Rydberg blockade on a tetrahedron with a bridging site beside each edge, at detuning Δ = 3

Among 10 atoms, the blockaded pairs are 1–2, 1–3, 1–4, 1–5, 1–6, 1–7, 2–3, 2–4, 2–5, 2–8, 2–9, 3–4, 3–6, 3–8, 3–10, 4–7, 4–9, 4–10. No such pair may be doubly excited. In units of half the Rabi frequency, H = −Σ σˣᵢ − Δk on the allowed configurations, where k counts excited atoms and Δ = 3. Bound the lowest energy E₀.

Bounds, including those on Hψ/ψ, ⟨k⟩ and the cliques' levels, are rounded outwards (lower ones down, upper ones up). Widths come from the printed bounds.

Keeping the blockade only inside the cliques {1,2,5}, {3,4,10}, {6}, {7}, {8}, {9} enlarges the space, which can only lower the energy. Each clique is then a superatom whose drive grows as √size, with lowest level −(3 + √(9 + 4×3))/2 > −3.792 and −(3 + √(9 + 4×1))/2 > −3.303, so E₀ ≥ −2×3.792 − 4×3.303 = −20.796.

Off-diagonal elements are ≤ 0, so E₀ ≥ min Hψ/ψ for any ψ > 0 (Barta). The N(k) configurations with k excitations leave at most F(k) atoms free to be excited. Take ψ = 2.08ᵏ. Then Hψ/ψ (last column) is lowest for an excited set that leaves the most free:
k | N | such a set | its free atoms | F | −k/2.08 − 3k − 2.08F ≥
0 | 1 | {} | {1…10} | 10 | −20.8
1 | 10 | {5} | {3,4,6…10} | 7 | −18.05
2 | 27 | {5,6} | {4,7,8,9,10} | 5 | −17.37
3 | 32 | {5,6,8} | {4,7,9,10} | 4 | −18.77
4 | 19 | {5,6,7,8} | {9,10} | 2 | −18.09
5 | 6 | {5…9} | {10} | 1 | −19.49
6 | 1 | {5…10} | {} | 0 | −20.89
So this ψ gives E₀ ≥ −20.89. From above, ψ = 3.8ᵏ weights the rows by N×14.44ᵏ, mostly k = 4 (6.0%), k = 5 (27.4%) and k = 6 (65.9%). The unrounded weights give ⟨k⟩ ≥ 5.583, so E₀ ≤ −(3 + 2/3.8)⟨k⟩ ≤ −19.68.

Now let ψ be any function of k. Barta gives E₀ ≥ −19.86 if every ratio r(k) = ψ(k+1)/ψ(k) has F(k)r(k) ≤ 19.86 − 3k − k/r(k−1). Rounding each down:
  r(0) = 19.86/10 → 1.986
  r(1) = (19.86 − 3 − 1/1.986)/7 → 2.336
  r(2) = (19.86 − 6 − 2/2.336)/5 → 2.6
  r(3) = (19.86 − 9 − 3/2.6)/4 → 2.426
  r(4) = (19.86 − 12 − 4/2.426)/2 → 3.105
  r(5) = (19.86 − 15 − 5/3.105)/1 → 3.249
and finally 19.86 − 18 − 6/3.249 ≈ 0.013 ≥ 0. This is a tridiagonal eigenproblem with squared off-diagonals (k+1)F(k) = 10, 14, 15, 16, 10, 6. Rayleigh's upper bound replaces F(k) by its mean (k+1)N(k+1)/N(k), giving 10, 2²×27/10 ≈ 10.8, 3²×32/27 ≈ 10.7, 4²×19/32 ≈ 9.50, 5²×6/19 ≈ 7.89, 6²×1/6 ≈ 6.00.

Or each excited atom brings its own factor:
atoms | neighbours | factor | true occupation ≈
5…10 | 5: {1,2} | 3.21 | 0.92
1, 2, 3, 4 | 1: {2…7} | 0.14 | <0.0001
Of the 96 configurations, none is worse than the first of these three:
  {4,5,6,8} excited, none free: −12 − 1/0.14 − 3/3.21 ≥ −20.078
  {4,5,6} excited, {8} free: −9 − 1/0.14 − 2/3.21 − 3.21 ≥ −19.976
  {3,5} excited, {7,9} free: −6 − 1/0.14 − 1/3.21 − 2×3.21 ≥ −19.875
So E₀ ≥ −20.078, against −20.89 with one factor.

Barta's and Rayleigh's bounds, each optimized separately, with parameters counted after symmetry and widths relative to the 1.817002 that driving provably gains below −18:
  ψ(k), from the two tridiagonal eigenvalues (6 parameters): [−19.8521, −19.7002], 8.4%
  a factor per excited atom (2 parameters): [−19.8664, −19.8169], 2.7%
  × a function of k (7 parameters): [−19.8182, −19.8169], 0.072%
  × a factor per free atom (8 parameters): [−19.81711, −19.81700], 0.0061%
  × second-neighbour pair factors (10 parameters): [−19.817005, −19.817002], <0.001%
  eigenvector (all 96 configurations): [−19.817003, −19.817002]

Eigenvectors also give E₀ ≥ −18.4517 at Δ = 2.75 and −21.1985 at 3.25. By concavity in Δ, the ground state's ⟨k⟩ lies between 4(19.817002 − 18.4517) = 5.461208 and 4(21.1985 − 19.817002) = 5.525992. So a measurement finds the one maximum independent set with probability ≥ ⟨k⟩ − 5 ≥ 0.461208 (numerically 0.59).